Casimir inequalities for a spin-½ Heisenberg strip with two sites, one hexagon and two heptagons per cell

Each cell n ∈ ℤ has spins aₙ and bₙ of length ½ (ħ = 1), and

H = Σₙ [4 (aₙ·bₙ₊₁ + bₙ·aₙ₊₂) + 3 aₙ·aₙ₊₂].

Bound the ground-state energy per cell, e, in exact rationals by adding angular momenta.

Bounds and percentage ranges are rounded outwards (lower ends down, upper ends up), but a fraction's decimal after ≈ is rounded to the nearest. The gap and percentages come from the printed bounds.

Averaged over n, let x = ⟨aₙ·bₙ₊₁ + bₙ·aₙ₊₂⟩/2 and y = ⟨aₙ·aₙ₊₂⟩, so that e = 8x + 3y. A block here is two groups of spins, with one coupling inside each and one between them. The pairs in a group of total length A add up to [A(A + 1) − Σs(s + 1)]/2, and groups of lengths A ≥ B have a scalar product in [−B(A + 1), AB]. A block's lowest level, averaged over its images under the lattice's symmetries, is a linear inequality on the means, and a linear program combines these.

Single bonds give x ≥ −3/4 and y ≥ −3/4, so e ≥ −6 − 9/4 = −33/4 = −8.25.

Blocks of three spins:
- b₂·(a₁ + a₄) ≥ −½×(1 + 1), so x ≥ −1/2 (the last optimum had −3/4).
- a₃·(a₁ + b₁) ≥ −½×(1 + 1), so x + y ≥ −1 (was −3/2).
Then e = 5x + 3(x + y) ≥ −5/2 − 3 = −11/2 = −5.5. An optimal point is x = −1/2, y = −1/2.

Blocks of four spins:
- a₃·(a₁ + b₁ + b₄) ≥ −½×(3/2 + 1), so 2x + y ≥ −5/4 (was −3/2).
Then e = 2x + 3(2x + y) ≥ −1 − 15/4 = −19/4 = −4.75. An optimal point is x = −1/2, y = −1/4. Such blocks of five or six gain nothing in x and y alone.

Bring in the uncoupled p = ⟨aₙ·bₙ + bₙ·aₙ₊₁⟩/2, q = ⟨aₙ·bₙ₊₂ + bₙ·aₙ₊₃⟩/2, r = ⟨bₙ·bₙ₊₃⟩ and t = ⟨aₙ·bₙ₊₃ + bₙ·aₙ₊₄⟩/2, which must cancel in the end:
- With a₁ + b₁ + b₄ of length ½ or 3/2, 3 a₃·(a₁ + b₁ + b₄) + a₁·b₁ + a₁·b₄ + b₁·b₄ is at least −9/4 − 3/4 = −3 or −15/4 + 3/4 = −3, so 6x + 3y + p + r + t ≥ −3.
- (b₁ + a₃ + b₄)² ≥ 3/4 (spin ½ or more) puts its three pairs' sum at or above (3/4 − 3×3/4)/2, so 2x + r ≥ −3/4.
- With a₁ + a₃ of length 0 or 1, −2 b₃·(a₁ + a₃) + a₁·a₃ is at least 0 − 3/4 = −3/4 or −1 + 1/4 = −3/4, so y − 2p − 2q ≥ −3/4.
- With a₂ + b₄ of length 0 or 1, −2 b₁·(a₂ + b₄) + a₂·b₄ is at least 0 − 3/4 = −3/4 or −1 + 1/4 = −3/4, so −2p + q − 2r ≥ −3/4.
- With a₁ + b₁ of length 0 or 1, −2 b₄·(a₁ + b₁) + a₁·b₁ is at least 0 − 3/4 = −3/4 or −1 + 1/4 = −3/4, so p − 2r − 2t ≥ −3/4.
Then e = (8/13)x + (12/13)(6x + 3y + p + r + t) + (12/13)(2x + r) + (3/13)(y − 2p − 2q) + (6/13)(−2p + q − 2r) + (6/13)(p − 2r − 2t) ≥ −4/13 − 36/13 − 9/13 − 9/52 − 9/26 − 9/26 = −241/52 ≈ −4.6346. An optimal point is x = −1/2, y = −11/52, p = 9/52, q = 5/52, r = 1/4, t = 11/52.

All two-group blocks of up to six among nine consecutive spins (ordered a₁, b₁, a₂, …), with 12 unknowns, give e ≥ −4.5652 from 11 inequalities, a separate certificate that is not printed. The uncoupled p, q, r and t were picked with hindsight, by trying subsets of the means in this program's certificate.

From above, take products of blocks in which two groups at full length are coupled to their least total spin. The projection theorem gives the moments, and a bond between blocks has their product. Periods of 1, 2, 3 and 4 cells were searched.
- Single spins, repeated every three cells: point a₁, b₁, b₃ up and a₂, b₂, a₃ down. Then x = −1/4 and y = (−2×1/4 + 1/4)/3 = −1/12, so e ≤ −9/4 = −2.25.
- Pairs, repeated every cell: couple a₁ with b₂ to a singlet, so that ⟨a₁·b₂⟩ = −3/4. Then x = (−3/4 + 0)/2 = −3/8 and y = 0, so e ≤ −3.
- Up to five spins: nothing lower was found.

Numerically, weighted clusters of 13 spins certify e ≥ −4.177 (0.6 s for the best cluster tried), and a matrix-product state of bond dimension 32 certifies e ≤ −3.808 (1 s). The gap between the rational bounds −4.5652 (from all two-group blocks) and −3 is 1.57, about 41% of |e| ≈ 3.808. By the numerical bounds, the rational lower bound's own error is 24 to 49% of that gap.

The matrix-product state has x = −0.416, y = −0.160, p = 0.095, q = 0.044, r = 0.182 and t = 0.102 (uncertified). Its excess over −241/52, which includes its own error, is the sum of each inequality's slack times its multiplier:

inequality | slack | multiplier | product
x ≥ −1/2 | 0.084 | 8/13 | 0.052
6x + 3y + p + r + t ≥ −3 | 0.403 | 12/13 | 0.372
2x + r ≥ −3/4 | 0.100 | 12/13 | 0.092
y − 2p − 2q ≥ −3/4 | 0.312 | 3/13 | 0.072
−2p + q − 2r ≥ −3/4 | 0.240 | 6/13 | 0.111
p − 2r − 2t ≥ −3/4 | 0.277 | 6/13 | 0.128

These products, from the rounded means, add up to 0.827.

With coupling J on the y bonds, e = 8x + Jy. Keep to coupled pairs. Other blocks then matter too:
- a₃·(a₁ + b₁ + b₄ + a₅) ≥ −½×(2 + 1), so x + y ≥ −3/4.
- a₃·(a₁ + a₅) ≥ −½×(1 + 1), so y ≥ −1/2.

J | optimal x, y | e ≥
0 to 8 | −1/2, −1/4 | −4 − (1/4)J
8 to 16 | −1/4, −1/2 | −2 − (1/2)J